Bounds on ground-state correlations in the spinless t–V model on the simple hexagonal lattice at n = 1/3

Spinless fermions move on an infinite three-dimensional lattice. The bond vectors, in the lattice basis, are of two types:
  α: (1,0,0), (0,1,0), (1,1,0), with t = 1, V = 0.5
  β (between layers): (0,0,1), with t = 0.5, V = 0.25
Each site has eight bonds.

  H = Σ_bonds [−t T_ij + V n_i n_j],

with T_ij = c†_i c_j + h.c. and n_i = c†_i c_i. There are n = 1/3 fermions per site, and e is the ground-state energy per site. What can be proved about ⟨n(000) n(001)⟩ and ⟨T(000,001)⟩ and about other local means, in any ground state averaged over the translations and point symmetries of H? Sites are named by position, so 100 is the site at (1,0,0).

Bounds and proved ranges are rounded outwards (lower ends down, upper ends up), and a tiny safety margin can shift even round values. Percentages and ratios come from the printed numbers.

The state's expectation values (moments) have the given density, and obey four more kinds of constraint. Minimizing and maximizing a mean over all symmetric moments that do so is a semidefinite program, whose dual certifies the range.

Positivity: ⟨O†O⟩ ≥ 0 for every O on one bond, and for all linear combinations of the following. Operators are taken from windows: those of radius 0 to 2, counted in bonds, around the sites 000 010 110 hold 3, 18 and 57 sites. The largest supplies c_i. That of radius 1 supplies n_i; c†_i c_j; c_i c_j; ñ_i c_j. Here a pair i, j is a bond; ñ_i = n_i − ½. Adjoints are included. Positivity is also imposed for all O on the sites 000 001 010 011 110 111. These involve 352 moments and give e ≥ −0.9602.

Energy: a ground state lies below every trial state. Uncorrelated sites, filled at random, have energy 7/36. A Hartree–Fock state with about equal densities on all sites gives e ≤ −0.8799. Separate rods holding 7/12 of the bonds, in matrix-product states of bond dimension 50, give e ≤ −0.7411. So the moments' energy is held below −0.8799.

Stationarity: ⟨[H, O]⟩ = 0 for every number-conserving O. A search among O of low degree gave no independent equations with no new moments.

Stability: the state is a ground state of H − μN for some chemical potential μ, so ⟨O†[H − μN, O]⟩ ≥ 0. This is imposed for linear combinations of one-site operators from the window of radius 1. Since μ is unknown, they have to conserve N. For Hermitian O it is the sum rule ⟨[O, [H, O]]⟩ ≥ 0:
  O = n(000) gives ⟨T(000,001)⟩ + 6⟨T(000,010)⟩ ≥ 0.

The table has the proved ranges as constraints are added, and then as some are weakened again.
constraints | ⟨n(000) n(001)⟩ | ⟨T(000,001)⟩ | seconds
single bonds and energy | 0.000 to 0.334 | −0.667 to 0.667 | <0.1
positivity and energy | 0.022 to 0.192 | −0.071 to 0.311 | 5
+ stationarity | 0.022 to 0.192 | −0.071 to 0.311 | 6
+ stability | 0.022 to 0.192 | −0.071 to 0.311 | 6
no energy ceiling | 0.000 to 0.334 | −0.367 to 0.578 | 4
no energy ceiling and no stability | 0.000 to 0.334 | −0.578 to 0.578 | 3
For ⟨n(000) n(001)⟩, stationarity leaves the range as it is. With no ceiling it is 2.0 times as wide. For ⟨T(000,001)⟩, stationarity leaves the range as it is. With no ceiling it is 2.5 times as wide, and there stability cuts 18% of the range.

With all constraints, the proved ranges are these, beside uncertified values.
mean | bonds apart | proved range | best trial state
⟨T(000,001)⟩ | 1 | −0.071 to 0.311 | 0.086
⟨T(000,010)⟩ | 1 | 0.279 to 0.353 | 0.330
⟨T(000,002)⟩ | 2 | −0.259 to 0.270 | 0.004
⟨T(010,100)⟩ | 2 | −0.052 to 0.087 | 0.003
⟨T(000,200)⟩ | 2 | −0.119 to 0.061 | −0.056
⟨T(000,011)⟩ | 2 | −0.031 to 0.063 | 0.009
⟨n(000) n(001)⟩ | 1 | 0.022 to 0.192 | 0.109
⟨n(000) n(010)⟩ | 1 | 0.042 to 0.110 | 0.084
⟨n(010) n(100)⟩ | 2 | 0.056 to 0.209 | 0.111
⟨n(000) n(002)⟩ | 2 | 0.000 to 0.294 | 0.111
⟨n(000) n(011)⟩ | 2 | 0.049 to 0.178 | 0.111
⟨n(000) n(200)⟩ | 2 | 0.045 to 0.211 | 0.110

The energy itself is known to 7.5% of the 1.0743 gained over the uncorrelated sites: −0.9602 ≤ e ≤ −0.8799.